Closing an energy window from both sides: 7 electrons in 7 orbitals of the radical C=C[CH]Cl with its C2–C3 bond stretched to 2.65 Å

The radical C₃H₄Cl (SMILES C=C[CH]Cl, with its heavy atoms numbered from the left), with its C2–C3 bond stretched from 1.38 to 2.65 Å. Bond lengths in Å: C1–C2 1.37. We keep 7 electrons in 7 localized ROHF/6-31G orbitals of the doublet, and freeze the other 32. Filled in the mean field: 1 = σ(C1–C2), 2 = σ(C2–C3), 3 = π(C1–C2). Half filled: 4 = p(C3). Empty: 5 = π*(C1–C2), 6 = σ*(C2–C3), 7 = σ*(C1–C2).

H = Σ h_pq E_pq + ½ Σ (pq|rs)(E_pq E_rs − δ_qr E_ps), where E_pq = a_p†a_q + b_p†b_q, and a and b annihilate up and down electrons. Our bounds are for this finite model, defined by these rounded integrals, with h_pq = h_qp, (pq|rs) = (qp|rs) = (rs|pq) and all others zero. Repulsion integrals under 10 were replaced by their mean field. All energies are in millihartree.
h11 = −3353, h22 = −2400, h33 = −2500, h44 = −1794, h55 = −2303, h66 = −2340, h77 = −2114, h12 = −21, h16 = −32, h17 = 122, h26 = −258, h27 = 67, h34 = 12, h35 = 151, h67 = 81
(11|11) = 741, (11|22) = 302, (11|33) = 505, (11|44) = 170, (11|55) = 511, (11|66) = 384, (11|77) = 667, (22|22) = 464, (22|33) = 272, (22|44) = 391, (22|55) = 283, (22|66) = 441, (22|77) = 299, (33|33) = 446, (33|44) = 165, (33|55) = 460, (33|66) = 328, (33|77) = 489, (44|44) = 555, (44|55) = 167, (44|66) = 349, (44|77) = 169, (55|55) = 496, (55|66) = 347, (55|77) = 516, (66|66) = 477, (66|77) = 381, (77|77) = 651
(12|12) = 14, (13|13) = 63, (15|15) = 26, (16|16) = 24, (17|17) = 145, (24|24) = 38, (26|26) = 156, (27|27) = 12, (35|35) = 143, (36|36) = 11, (37|37) = 27, (46|46) = 20, (56|56) = 15, (57|57) = 41, (67|67) = 25
(11|12) = −18, (11|16) = −21, (11|17) = −11, (11|26) = 127, (11|27) = −31, (11|34) = −11, (22|12) = 16, (22|16) = 20, (22|17) = −49, (22|26) = −43, (22|35) = −64, (33|26) = 96, (33|27) = −17, (44|16) = 11, (44|17) = −15, (44|26) = −139, (44|27) = 12, (44|34) = 10, (44|35) = −23, (44|45) = 15, (44|67) = −12, (55|26) = 106, (55|27) = −17, (55|34) = −10, (66|12) = 15, (66|16) = 17, (66|17) = −76, (66|26) = 24, (66|35) = −87, (77|12) = −15, (77|16) = −16, (77|26) = 124, (77|27) = −27, (77|34) = −11
(12|16) = 17, (12|17) = −17, (12|35) = −15, (12|67) = −13, (13|25) = −11, (13|57) = 46, (15|37) = 26, (16|67) = −20, (17|26) = −38, (17|27) = −11, (17|35) = 109, (23|56) = −10, (24|46) = −26, (25|56) = 11, (26|27) = −11, (26|35) = −40, (27|35) = −12, (27|67) = 14, (35|67) = −10, (36|56) = −11

We want a narrow window on the energy E of the lowest doublet. Is the lower bound or the trial state more at fault? The variational 2-RDM (two-electron reduced density matrix) lower bound, or bootstrap, is a semidefinite program. Its unknowns are the one- and two-body moments (expectation values), and it minimizes ⟨H⟩ under conditions that the true state meets. The moments that it finds, the minimizer, need not be those of any state. They can be taken real, and averaged over spin rotations and the changes of orbitals' signs that leave H unchanged. For an open shell, averaging over rotations makes the program smaller but the bound weaker. We start with the sum rules ⟨N⟩ = 7, ⟨E_pq N⟩ = 7⟨E_pq⟩ and ⟨S²⟩ = ¾, and with ⟨O†O⟩ ≥ 0 for every O that removes two electrons (the P condition), adds two (Q) or moves one (G). At each step we try further conditions, going on to larger ones, up to a limit, if none gains much. We shortlist them by their results, and from that list keep the cheapest that gains at least nine tenths as much as the best. We then try some larger trial states, and take the smallest that would gain more than that condition did. As if full CI were out of reach, we allow at most 666 coefficients.

For orbital 1, say, α1 = a1†a1, β1 = b1†b1, α1′ = 1 − α1, n1 = E11, m1 = 2 − n1, S1 is its spin, and z1, s1 and d1 project on zero, single and double occupation. A configuration lists the number of electrons in each orbital. The upper bound comes from a cheap configuration-interaction (CI) trial state, here CI in the configurations 2221000, 2021020, 2201200, 1211101, 0221002 and 2111110, at −11164.887. Its main configurations, with their weights rounded down, are 2221000 90.7%, 2021020 4.7%, 2201200 3.2%, 1211101 0.74%, 0221002 0.26%, 2111110 0.25%. We start from the minimizer's likeliest configuration, and add others, now and later, in order of their gains in perturbation theory. Numbers are computed in floating point unless they are called proved. Proved bounds are rounded outwards. Unproved energies and gains can be off by 1 in their last digit, as we round them so that they add up. Working uses the printed numbers, an expectation value given without working uses the unrounded moments, and a 0 may be a small number rounded.

Step 1. P, Q and G give −11195.277, which leaves a gap of 30.390. We show a few of the moments, rounded, in units of 10⁻⁴. We mostly pick ones that differ a lot from the trial state's, or that a test below depends on.
moment | meaning | trial state | minimizer
m2 | holes in σ(C2–C3) | 974 | 1817
n6 | electrons in σ*(C2–C3) | 974 | 1937
z1 | σ(C1–C2) empty | 27 | 56
m2n6 | holes in σ(C2–C3) times electrons in σ*(C2–C3) | 1923 | 3554
S1·S3 | spin correlation of σ(C1–C2) and π(C1–C2) | −36 | −77
E62 | an electron from σ(C2–C3) to σ*(C2–C3) | 0 | 526
E42E64 | electrons from σ(C2–C3) to p(C3) and from p(C3) to σ*(C2–C3) | 0 | 2624
Against the trial state, the minimizer changes the terms of H that move no electrons by +44.06. Among the others, it saves most on moving an electron from σ(C2–C3) to σ*(C2–C3) (−21.15), then a pair from σ(C2–C3) to σ*(C2–C3) (−17.10), then a pair from π(C1–C2) to π*(C1–C2) (−7.34).

Erdahl's T1 condition is ⟨O†O + OO†⟩ ≥ 0 for any sum O of products of three annihilators. The three-body terms cancel. T2 is like T1, but for products of a creator followed by two annihilators. The negative eigenvalues of the whole T1 matrix, over spin orbitals, add up to −4338 in those units, with most weight on products of the orbitals 246 (15%), 256 (11%), 345 (7%) and 356 (5%). Those of T2 add up to −18259, led by 2†26 (5%), 2†24 (5%), 6†46 (4%) and 3†26 (4%).

To find the numbered tests, we scan thousands of simple inequalities at the minimizer, and pick a few that it breaks, favouring short ones with a large estimated gain.

(1) This tests the amplitude for moving an electron from σ(C2–C3) to σ*(C2–C3) with the T1 operators u = a2b4a6, v = a2b2a4 and w = a4a6b6, writing (u,v) for ⟨u†v + vu†⟩.
(u,u) = ⟨α2β4α6 + α2′β4′α6′⟩ = ⟨α2′ − α2′β4 − α2′α6 + β4α6⟩ = 908 − 494 − 897 + 535 = 52
(v,v) = ⟨α2β2α4 + α2′β2′α4′⟩ = ⟨α4 + α2′β2′ − α2′α4 − β2′α4⟩ = 4981 + 838 − 471 − 494 = 4854
(w,w) = ⟨α4α6β6 + α4′α6′β6′⟩ = ⟨1 − α4 − α6 − β6 + α4α6 + α4β6 + α6β6⟩ = 10000 − 4981 − 968 − 968 + 473 + 535 + 864 = 4955
(u,v) = ⟨a6†b4†b2a4⟩ = 973
(u,w) = ⟨−a4†b6†b4a2⟩ = −973
(v,w) = ⟨a6†b6†b2a2⟩ = −2622
For O = 7u − v + w, (O,O) = 49(52) + 4854 + 4955 − 14(973) + 14(−973) − 2(−2622) = −9643, which is impossible. The trial state gives 14180.

(2) The spin of σ(C1–C2) can't pair fully with π(C1–C2) and σ*(C1–C2) at once. They have spin j ≤ 1, and its product with a spin ½ is at least −(j + 1)/2. So S1·(S3 + S7) ≥ −s1.
⟨s1 + S1·S3 + S1·S7⟩ = 79 + (−77) + (−49) = −47, which is impossible. The trial state gives 0.

T2′ extends T2 by letting each of its two squares add its own single annihilators, on any of the same orbitals, to O. Braces limit O to some orbitals. Three sets in braces give the orbitals for each of O's three factors. We can ask that a few orbitals have a positive reduced density matrix, with only the electron numbers and spins that the other orbitals can complete. Its higher moments are new unknowns, shared with any other condition on those orbitals.
A condition's cost is its number of Lagrange multipliers: one for an equation or inequality, and r(r + 1)/2 for each spin block with r rows, which makes 3724 for P, Q and G. Its least eigenvalue is that of its matrix at the current minimizer, in the moments' units, with a row for each distinct product of operators. Its gain is the rise in the bound when we add it and solve again. A density matrix has a row for each allowed state. Higher moments are chosen to make the least eigenvalue as large as possible, even where kept conditions share them.
To search for good orbitals for a type of condition, we estimate the gains of many choices, solve with up to three of the most promising, and list the best. Other candidates may just take the orbitals of a numbered test. In all we solve with 10 conditions, and list 6.
condition | cost | least eigenvalue | gain
(1) with any coefficients | 6 | −193 | 2.297
T1 on {2,4,6} | 37 | −295 | 3.912
T2 on {2,6}†{4}{2,6} | 46 | −371 | 3.089
density matrix of {1,3,7} | 105 | −1.6 | 0.397
(1) for every choice of orbitals | 105 | – | 2.529
T2′ on {2,6}†{4}{2,4,6} | 146 | −427 | 3.600
We keep T1 on {2,4,6}, and the gap falls to 26.478.

We can also lower the upper bound. The trial state has 14 coefficients, one for each spin-adapted configuration, and we try some with more.
trial state | coefficients | fall in energy
the same CI with 2121010, 2001220, 1011121 and 1121011 added | 27 | 12.120
CI with at most one singly occupied orbital | 140 | −10.352
CISDT (up to three electrons moved from 2221000) | 465 | 12.031
CI with at most three singly occupied orbitals | 560 | −0.055
We move to the same CI with 2121010, 2001220, 1011121 and 1121011 added, at −11177.007, and the gap falls to 14.358.

Step 2.
moment | meaning | trial state | minimizer
m3 | holes in π(C1–C2) | 843 | 1231
m1n6 | holes in σ(C1–C2) times electrons in σ*(C2–C3) | 18 | 235
m3n5 | holes in π(C1–C2) times electrons in π*(C1–C2) | 1581 | 2063
S4·S5 | spin correlation of p(C3) and π*(C1–C2) | 0 | −179
E62 | an electron from σ(C2–C3) to σ*(C2–C3) | 475 | 553

The negative eigenvalues of T1 add up to −3509, led by 246 (9%), 235 (9%), 345 (7%) and 256 (7%). Those of T2 add up to −13221, led by 6†35 (4%), 5†35 (3%), 2†17 (3%) and 5†45 (3%).

(3) X = α6 + α7 − α1′ takes integer values, so X(X − 1) ≥ 0.
⟨½X(X − 1)⟩ = ⟨α1′ − α1′α6 − α1′α7 + α6α7⟩ = 98 − 62 − 90 + 16 = −38, which is impossible. The trial state gives 6.2.

(4) X = m3 − n5, or 2 less the electrons in π(C1–C2) and π*(C1–C2), takes integer values, so X² ≥ X.
⟨X⟩ = ⟨m3 − n5⟩ = 1231 − 1084 = 147
⟨X²⟩ = ⟨m3 + n5 + 2 z3 + 2 d5 − 2 m3n5⟩ = 1231 + 1084 + 2(477) + 2(449) − 2(2063) = 41
⟨½X(X − 1)⟩ = ½(41) − ½(147) = −53, which is impossible. The trial state gives 0.

We solve with 28 conditions, and list 9. From a long list like this one we also drop some at random, but never the best of all.
condition | cost | least eigenvalue | gain
(3) alone | 1 | – | 0.125
density matrix of {3,5} | 15 | −6.6 | 0.135
(4) for every choice of orbitals | 21 | – | 0.135
(3) for every choice of orbitals | 35 | – | 0.209
T2′ on {2,6}†{4}{2,4,6} | 146 | −16 | 0.067
density matrices of {1,3,4}, {1,3,5}, {1,3,7} and {3,5,6} | 420 | −12 | 1.014
T1 on {1,2,3,6,7} | 875 | −49 | 1.272
T1 on {3,5,6}{1,2,3,6,7}{2,3,5,6,7} | 1960 | −141 | 2.630
T1 on {1,2,3,5,6,7} | 2695 | −141 | 3.856
The last addition has cut the gain of T2′ on {2,6}†{4}{2,4,6} from 3.600 to 0.067. We keep T1 on {1,2,3,5,6,7}, and the gap falls to 10.502.

trial state | coefficients | fall in energy
the same CI with 2021011 and 2101210 added | 31 | 2.105
the same CI with 2021011, 2101210, 0201202, 1111111, 0021022, 1101211, 2201002 and 0121012 added | 55 | 4.927
CISD (up to two electrons moved from 2221000) | 169 | −2.220
multireference CISD (up to two electrons moved from 2221000 or 2021020) | 274 | 3.254
We move to the same CI with 2021011, 2101210, 0201202, 1111111, 0021022, 1101211, 2201002 and 0121012 added, at −11181.934, and the gap falls to 5.575.

Step 3.
moment | meaning | trial state | minimizer
z1 | σ(C1–C2) empty | 32 | 48
S3·S4 | spin correlation of π(C1–C2) and p(C3) | −4 | 61
S4·S7 | spin correlation of p(C3) and σ*(C1–C2) | 0 | 40
E54 | an electron from p(C3) to π*(C1–C2) | 0 | −90
E62 | an electron from σ(C2–C3) to σ*(C2–C3) | 553 | 530
Against the trial state, the minimizer changes the terms of H that move no electrons by +11.05. Among the others, it saves most on moving an electron from σ(C2–C3) to σ*(C2–C3) (−2.70), then two electrons from σ(C2–C3) and π(C1–C2) to π*(C1–C2) and σ*(C2–C3) (−2.57), then two electrons from σ(C1–C2) and π(C1–C2) to π*(C1–C2) and σ*(C1–C2) (−2.05).

The negative eigenvalues of T1 add up to −1102, led by 246 (20%), 345 (12%), 135 (9%) and 147 (8%). Those of T2 add up to −3770, led by 4†35 (5%), 6†46 (4%), 5†35 (4%) and 3†34 (4%).

(5) The spin of π*(C1–C2) can couple to σ(C1–C2) only while that holds one electron, and S1·S5 is −¾ in a singlet and ¼ in a triplet. So S1·S5 ≤ ¼ s1.
⟨¼ s1 − S1·S5⟩ = −2, which is impossible. The trial state gives 1.9.

(6) This tests the amplitude for moving an electron from p(C3) to π*(C1–C2) with the T1 operators u = a3a4b4, v = a3b4a5 and w = a3a4b5.
(u,u) = ⟨α3α4β4 + α3′α4′β4′⟩ = ⟨α3′ − α3′α4 − α3′β4 + α4β4⟩ = 529 − 259 − 299 + 40 = 11
(v,v) = ⟨α3β4α5 + α3′β4′α5′⟩ = ⟨α3′ − α3′β4 − α3′α5 + β4α5⟩ = 529 − 299 − 490 + 264 = 4
(w,w) = ⟨α3α4β5 + α3′α4′β5′⟩ = ⟨α3′ − α3′α4 − α3′β5 + α4β5⟩ = 529 − 259 − 455 + 264 = 79
(u,v) = ⟨a5†a4α3′ − a5†a4β4⟩ = −4 − (−68) = 64
(u,w) = ⟨−b5†b4α3′ + b5†b4α4⟩ = −2 + (−68) = −70
(v,w) = ⟨−a4†b5†b4a5⟩ = −10
For O = 3u − 3v + w, (O,O) = 9(11) + 9(4) + 79 − 18(64) + 6(−70) − 6(−10) = −1298, which is impossible. The trial state gives 147.

Doublet or quartet limits O to that spin.
We solve with 20 conditions, and list 9.
condition | cost | least eigenvalue | gain
T1 on {3}{4}{4,5} | 7 | −78 | 0.160
density matrix of {1,5} | 15 | −1.0 | 0.020
doublet T1 on {3,4}{4,5,7}{1,2,3,7} | 703 | −81 | 0.428
density matrices of {1,3,4,5} and {3,4,5,7} | 1886 | −2.3 | 0.696
T1 on {3,5,6}{1,2,3,6,7}{2,3,5,6,7} | 1960 | 0 | 0.000
T2′ on {1,3,4,5} | 2928 | −112 | 0.431
all of T1 | 6958 | −91 | 0.869
quartet T2 on {1,2,3,5,6,7}†{1,3,4,5,6,7}{2,3,4,5,6,7} | 8001 | −41 | 0.744
T2′ on {1,2,3,4,5,6,7}†{3,4,5}{2,4,5,6,7} | 22876 | −144 | 1.330
We keep T2′ on {1,2,3,4,5,6,7}†{3,4,5}{2,4,5,6,7}, and the gap falls to 4.245.

trial state | coefficients | fall in energy
the same CI with 2121001 and 2111101 added | 62 | 0.495
the same CI with 2121001, 2111101, 0221200 and 0221020 added | 64 | 0.837
the same CI with 2121001, 2111101, 0221200, 0221020, 2201020, 0111112, 0001222 and 1121002 added | 73 | 1.151
multireference CISD (up to two electrons moved from 2221000, 2021020 or 2201200) | 374 | 0.692
The condition gained more, so the trial state stays.

Step 4.
moment | meaning | trial state | minimizer
s4 | p(C3) singly occupied | 10000 | 9966
z1 | σ(C1–C2) empty | 32 | 44
S1·S4 | spin correlation of σ(C1–C2) and p(C3) | −1 | 36
S1·S7 | spin correlation of σ(C1–C2) and σ*(C1–C2) | −48 | −52
E62 | an electron from σ(C2–C3) to σ*(C2–C3) | 553 | 533

The negative eigenvalues of T1 add up to −134, led by 147 (38%), 244 (6%), 256 (6%) and 246 (5%). Those of T2 add up to −599, led by 1†14 (9%), 4†17 (7%), 1†15 (6%) and 1†13 (6%).

(7) W = 2 S1·S7 + S1·S3 vanishes unless σ(C1–C2) has an unpaired electron. If only orbital 7 has one too, W ≥ −3/2, and if only 3 has, W ≥ −¾. If both have, W is ¾ in the quartet and −¾ ± ½√3 in the doublets. So, rounding down, W ≥ −(13/8) s1.
⟨(13/8) s1 + 2 S1·S7 + S1·S3⟩ = (13/8)(90) + 2(−52) + (−48) = −5.75, which is impossible. The trial state gives 12.1.

condition | cost | least eigenvalue | gain
(7) for every choice of orbitals | 210 | – | 0.014
all of T1 | 6958 | −27 | 0.158
quartet T2 | 10878 | −7.5 | 0.309
T2 on {1,2,3,5,6,7} | 27531 | −11 | 0.508
T2′ on {1,2,3,5,6,7} | 30201 | −31 | 1.175
We keep T2′ on {1,2,3,5,6,7}, and the gap falls to 3.070.

trial state | coefficients | fall in energy
the same CI with 2121001 and 2111101 added | 62 | 0.495
the same CI with 2121001, 2111101, 0221200 and 0221020 added | 64 | 0.837
the same CI with 2121001, 2111101, 0221200, 0221020, 2201020, 0111112, 0001222 and 1121002 added | 73 | 1.151
CI with a fixed number of electrons in each group of orbitals (2 in {1,7}, 2 in {2,6}, 2 in {3,5}, 1 in {4}) | 76 | −0.880
The condition gained more, so the trial state stays.

Step 5.
moment | meaning | trial state | minimizer
n5n6 | electrons in π*(C1–C2) times electrons in σ*(C2–C3) | 178 | 106
S4·S5 | spin correlation of p(C3) and π*(C1–C2) | 0 | −26
S4·S7 | spin correlation of p(C3) and σ*(C1–C2) | 0 | 18
E62 | an electron from σ(C2–C3) to σ*(C2–C3) | 553 | 543
E62E53 | electrons from σ(C2–C3) to σ*(C2–C3) and from π(C1–C2) to π*(C1–C2) | 923 | 1058
Against the trial state, the minimizer changes the terms of H that move no electrons by +5.36. Among the others, it saves most on moving an electron from σ(C2–C3) to σ*(C2–C3) (−1.74), then two electrons from σ(C2–C3) and π(C1–C2) to π*(C1–C2) and σ*(C2–C3) (−1.08), then two electrons from σ(C1–C2) and π(C1–C2) to π*(C1–C2) and σ*(C1–C2) (−1.04).

The negative eigenvalues of T1 add up to −130, led by 147 (15%), 256 (11%), 345 (10%) and 246 (10%). Those of T2 add up to −295, led by 4†26 (10%), 4†17 (8%), 3†26 (6%) and 2†24 (5%).

condition | cost | least eigenvalue | gain
doublet T1 | 6328 | −19 | 0.088
all of T1 | 6958 | −19 | 0.088
T2′ on {1,2,3,4,5,6}†{2,6}{2,4,5,6,7} | 7008 | −21 | 0.201
quartet T2 | 10878 | −4.3 | 0.013
T2 on {1,2,3,5,6,7} | 27531 | 0.18 | 0.000
We keep T2′ on {1,2,3,4,5,6}†{2,6}{2,4,5,6,7}, and the gap falls to 2.869.

trial state | coefficients | fall in energy
the same CI with 2121001 and 2111101 added | 62 | 0.495
the same CI with 2121001, 2111101, 0221200 and 0221020 added | 64 | 0.837
the same CI with 2121001, 2111101, 0221200, 0221020, 2201020, 0111112, 0001222 and 1121002 added | 73 | 1.151
multireference CISD (up to two electrons moved from 2221000, 2021020 or 2201200) | 374 | 0.692
We move to the same CI with 2121001 and 2111101 added, at −11182.429, and the gap falls to 2.374.

We stop here, as the conditions' gains have become small next to their total so far.

These five additions cost 62817. Leaving out each addition in turn would lose 0.025, 0.031, 0.321, 1.096 and 0.201. For comparison, with the last trial state, P, Q and G would leave 4.211 with all of T1 at a cost of 6958, or 1.908 with all of T2′ at a cost of 74781.

For the member of the multiplet with Sz = S, which S₊ annihilates, instead of the average over rotations, P, Q and G alone would cost 10675 and leave an energy gap of 7.759.

For the conditions that we kept, the Lagrange multipliers write H as a constant plus terms with nonnegative expectation values (a sum-of-squares certificate, too long to print). Rounding them and the trial state, checking in exact arithmetic and rounding the result outwards proves −11184.803 ≤ E ≤ −11182.429.
Evaluating the certificate in the trial state shows where the remaining gap is, rounded so as to add up: 0.097 in P, 0.066 in Q, 0.399 in G, 0.032 in T1 on {2,4,6}, 0.122 in T1 on {1,2,3,5,6,7}, 0.301 in T2′ on {1,2,3,4,5,6,7}†{3,4,5}{2,4,5,6,7}, 1.255 in T2′ on {1,2,3,5,6,7} and 0.102 in T2′ on {1,2,3,4,5,6}†{2,6}{2,4,5,6,7}. Full CI, which is affordable here, gives −11183.804, so 1.375 of the gap is the trial state's own error.